Quantum Max Cut on a graph with 6 vertices and 8 edges

On 6 qubits, hᵢⱼ = (1 − SWAPᵢⱼ)/2 projects on a singlet. Bound the top eigenvalue λ of Σ hᵢⱼ over the 8 edges 1–2, 2–3, 2–4, 2–5, 3–4, 3–5, 4–5, 5–6.

Bounds are rounded outwards (lower ones down, upper ones up). Percentages come from the printed bounds, and the share of λ that the matching achieves is rounded down.

Any state's score bounds λ from below. A maximum cut, {1,3,4,6} | {2,5}, misses 2–5, 3–4, and scores 6/2 as a product state. Singlets on the matching 1–2, 3–4, 5–6 leave 1/4 on the other edges, and score 3 + 5/4 = 4.25.

From above, a star of d edges has Σh ≤ (d+1)/2, so the positive parts of 2⟨h⟩ − 1 form a fractional matching. Its dual, yᵢ + yⱼ ≥ 1 with y = 1 on {2,4,5} (0 elsewhere), gives λ ≤ (8 + 3)/2 = 5.5.

Squares of Hermitian operators are nonnegative, and expand by h² = h and {hᵢⱼ, hᵢₖ} = (hᵢⱼ + hᵢₖ − hⱼₖ)/2. Images are under the 4 symmetries generated by (3 4) and (1 6)(2 5).
  (7 − 5h₁₂ − 2(h₂₃ + h₂₄ + h₂₅))² = 49 − 30h₁₂ − 15(h₂₃ + h₂₄ + h₂₅) − 5(h₁₃ + h₁₄ + h₁₅) − 2(h₃₄ + h₃₅ + h₄₅), weight 6, 2 images
  (3 − 2(h₂₃ + h₂₄ + h₃₄))² = 9 − 6(h₂₃ + h₂₄ + h₃₄), weight 13, 2 images
The weighted sum is ≥ 0, with constant 2×6×49 + 2×13×9 = 822. Dropping non-edges, each coefficient of −h should reach 180:
  1–2, 5–6: 6×30 = 180
  2–3, 2–4, 3–5, 4–5: 6×15 + 6×2 + 13×6 = 180
  2–5: 2×6×15 = 180
  3–4: 2×6×2 + 2×13×6 = 180
So λ ≤ 822/180 < 4.5667.

Diagonalization certifies 4.36602 ≤ λ ≤ 4.36603. Measured from the lower end, the stars are 26% off and these squares 4.6%. At level k of a hierarchy, a semidefinite program finds the best sum of squares of degree-k polynomials in Paulis or swaps:
  Pauli level 1 (7 moments): λ ≤ 5.0001, 15% off
  swap level 1 (24 moments): λ ≤ 4.36603, <0.001% off
  Pauli level 2 (24 moments): λ ≤ 4.36603, <0.001% off
  swap level 2 (31 moments, 0.1 s): λ ≤ 4.36603, <0.001% off

Total spin 3 scores 0. For each lower total spin S, the top eigenvalue, and its bound from swap level 1 with ⟨hS²⟩ = S(S+1)⟨h⟩ imposed:
  S = 2, irrep [5,1], dimension 6 − 1 = 5: x/2 ≈ 2.618, where x² − 6x + 4 = 0; bound 2.619
  S = 1, irrep [4,2], dimension 15 − 6 = 9: x/2 ≈ 4.039, where x⁴ − 20x³ + 140x² − 400x + 380 = 0; bound 4.054
  S = 0, irrep [3,3], dimension 20 − 15 = 5: x/2 ≈ 4.366, where x² − 14x + 46 = 0; bound 4.367
Only S = 0 has a bound reaching λ.

By the printed squares alone, the matching achieves 4.25/4.5667 ≥ 93.0% of λ.